Bounds from closed walks for the Falicov–Kimball model on a chain with four-rings and five sites per cell at n = 1

Spin-½ electrons move on an infinite one-dimensional lattice with sites A, B, C, D and E in each cell. Each cell's bonds, with the far end's cell offset in brackets, are of four types:
  α: A–D, with t↑ = 1
  β: B–C, with t↑ = 1
  γ: B–E, E–C(1), with t↑ = 1
  δ: A–C, B–D, with t↑ = 1.5
Coordination numbers are 2 for A, D and E, and 3 for B and C.

  H = −Σ_bonds t↑ T↑_ij + Σ_sites U d_i,

with T↑_ij = c†_i↑ c_j↑ + h.c., n_i = n_i↑ + n_i↓ and d_i = n_i↑ n_i↓. Here U = 8. There is n = 1 electron per site, with any magnetization, and e is the ground-state energy per site. What do closed walks prove about e and ⟨d⟩?

Bounds are rounded outwards (lower ones down, upper ones up).

The Langer–Mattis bound. The lattice is bipartite, so averaging over particle–hole conjugation makes every ⟨n_iσ⟩ = ½. Then b_iσ = (2n_i,−σ − 1)c_iσ has {b, b†} = 1 and ⟨{c, b†}⟩ = 0, so c and b obey Pauli's principle as two orbitals would. Since d = (c†b + b†c)/4 + n_σ/2, H is quadratic in them apart from U/4 per site, and a level ε of the spin-up hopping matrix gives the block [[ε, 2], [2, 0]] for spin up, which takes all of U. Filling the negative levels gives
  e ≥ 2 − avg √(0.25ε² + 4),
where avg is the mean over that matrix's spectrum. Freezing the down spins on either sublattice, with equal probability, puts the up spins in a staggered potential ±4, so
  e ≤ 2 − avg √(0.25ε² + 4). The two expressions agree, so this is the exact energy.

At wave number k the levels solve ε⁵ − 8.5ε³ + (2 cos k)ε² + 8.0625ε + 2.5 cos k = 0. Let w count the walks of j steps to each site, weighted by the product of their t. Then Σw², averaged over the start, is M_2j = avg ε^2j.
  From A (and likewise D), by j:
    1: 1.5 on C; 1 on D. Σw² = 3.25.
    2: 3.25 on A; 3 on B; 1.5 on E(−1). Σw² = 21.8125.
    3: 9.375 on C; 7.75 on D; 3 on E; 1.5 on B(−1). Σw² ≈ 159.20.
    4: 24 on B; 21.8125 on A; 10.875 on E(−1); 3 on C(1); 2.25 on D(−1); 1.5 on C(−1). Σw² ≈ 1186.4.
  From B (and likewise C), by j:
    1: 1.5 on D; 1 on C, E. Σw² = 4.25.
    2: 4.25 on B; 3 on A; 1 on E(−1), C(1). Σw² = 29.0625.
    3: 9.75 on C; 9.375 on D; 5.25 on E; 1.5 on A(1); 1 on B(−1), B(1). Σw² ≈ 214.77.
    4: 29.0625 on B; 24 on A; 10.75 on E(−1); 8.5 on C(1); 3 on D(1); 1.5 on D(−1); 1 on C(−1), E(1). Σw² ≈ 1621.7.
  From E, by j:
    1: 1 on B, C(1). Σw² = 2.
    2: 2 on E; 1.5 on D, A(1); 1 on C, B(1). Σw² = 10.5.
    3: 5.25 on B, C(1); 3 on A, D(1); 1 on E(−1), E(1). Σw² = 75.125.
    4: 10.875 on D, A(1); 10.75 on C, B(1); 10.5 on E; 1 on B(−1), C(2). Σw² = 579.90625.
    5: 37.5625 on B, C(1); 27 on A, D(1); 11.75 on E(−1), E(1); 1.5 on D(−1), A(2); 1 on C(−1), B(2). Σw² ≈ 4562.5.
Carried on to j = 6, this gives M_2 = (2 × 3.25 + 2 × 4.25 + 2)/5 = 3.4, M_4 = (2 × 21.8125 + 2 × 29.0625 + 10.5)/5 = 22.45, M_6 = 164.6125, M_8 ≈ 1239.2, M_10 ≈ 9439.9 and M_12 ≈ 72520. Numbers marked ≈ are rounded from exact fractions, which the later steps use.

In x = ε², the square root has negative even derivatives and positive odd ones. So Gauss's quadrature overestimates its mean, and Radau's, with an extra node at x = 0, underestimates it.
  One Gauss node, at M_2: e ≥ 2 − √(0.25 × 3.4 + 4) ≥ −0.2023.
  One Radau node, at M_4/M_2 = 449/68 with weight M_2²/M_4 = 1156/2245: 2 − (1089/2245) × 2 − (1156/2245)√(0.25 × 449/68 + 4) gives e ≤ −0.1941.
More nodes are zeros of the orthogonal polynomials P_(j+1) = εP_j − a_j P_(j−1), with a_j = 3.4, 1089/340, 9280/6171, 401455/336864, ≈2.7751, ≈3.2558. An equation with ≈ has rounded coefficients, and the nodes solve the exact one. Each sum is of weight × square root, and its bound is certified from unrounded values.
  Gauss, to M_6: 1452x² − 11771x + 7424 = 0 at 0.68931 and 7.41743; 0.59711 × 2.04263 + 0.40289 × 2.41958 ≈ 2.19450, so e ≥ −0.1945.
  Radau, to M_8: 3712x² − 34516x + 48189 = 0 at 1.71096 and 7.58753; 0.29403 × 2.00000 + 0.33294 × 2.10422 + 0.37303 × 2.42835 ≈ 2.19449, so e ≤ −0.1944.
  Gauss, to M_10: x³ − 12.074x² + 35.479x − 14.189 ≈ 0 at 0.47311, 3.88918 and 7.71129; 0.52572 × 2.02935 + 0.13240 × 2.22986 + 0.34188 × 2.43471 ≈ 2.19448, so e ≥ −0.1945.
  Radau, to M_12: x³ − 15.329x² + 65.753x − 56.456 ≈ 0 at 1.13821, 6.23137 and 7.95983; 0.22013 × 2.00000 + 0.37077 × 2.06992 + 0.16105 × 2.35751 + 0.24805 × 2.44744 ≈ 2.19449, so e ≤ −0.1944.
Walks of 16, 24 or 32 steps give −0.19449 ≤ e ≤ −0.19448, in <0.1 s.

Anderson's bound instead spreads one cell of H − μN over equivalent terms of an operator h on the sites A0 B0 C0 D0 E0 C1, numbered from 1, and takes its lowest level over all particle numbers. Sites are named by position, so B1 is site B of cell 1. The best weights, at μ = 4, round to
  h = −T↑_14 − T↑_23 − 1.52 T↑_25 − 0.48 T↑_56 − 0.24 T↑_13 − 2.76 T↑_24 + 1.86 d_1 + 14.14 d_4 + 16 d_2 + 8 d_5 − 0.93 n_1 − 7.07 n_4 − 8 n_2 − 4 n_5.
With 0, 1, 2, … electrons the lowest levels are about 0.00, −10.64, −16.14, −19.94, −20.92, −20.978, −20.978, −20.978, −20.92, −19.94, −16.14, −10.64, 0.00. The proved minimum gives e ≥ [−20.97809 + 4 × 5]/5 ≥ −0.19562.
Below, U varies, and the best bounds' gap is relative to |upper bound|.
U | Langer–Mattis | cluster | upper bound | gap
2 | −0.46914 | −0.47998 | −0.46913 | last digit
4 | −0.32685 | −0.33144 | −0.32684 | last digit
8 | −0.19449 | −0.19562 | −0.19448 | last digit
16 | −0.10366 | −0.10386 | −0.10365 | last digit
32 | −0.05279 | −0.05282 | −0.05278 | last digit
The cluster is better in no row.

Thus, at U = 8, −0.19449 ≤ e ≤ −0.19448. The lower bound comes from walks of 32 steps, by a separate certificate that is not shown. Since e is concave in U with slope ⟨d⟩, the chord to U = 16 gives ⟨d⟩ ≥ (−0.10366 + 0.19448)/8 ≥ 0.011, and that to U = 4 gives ⟨d⟩ ≤ (−0.19448 + 0.32685)/4 ≤ 0.034. Uncertified, the exact formula's slope is 0.021, and a matrix-product state with about the energy of the upper bound has 0.021.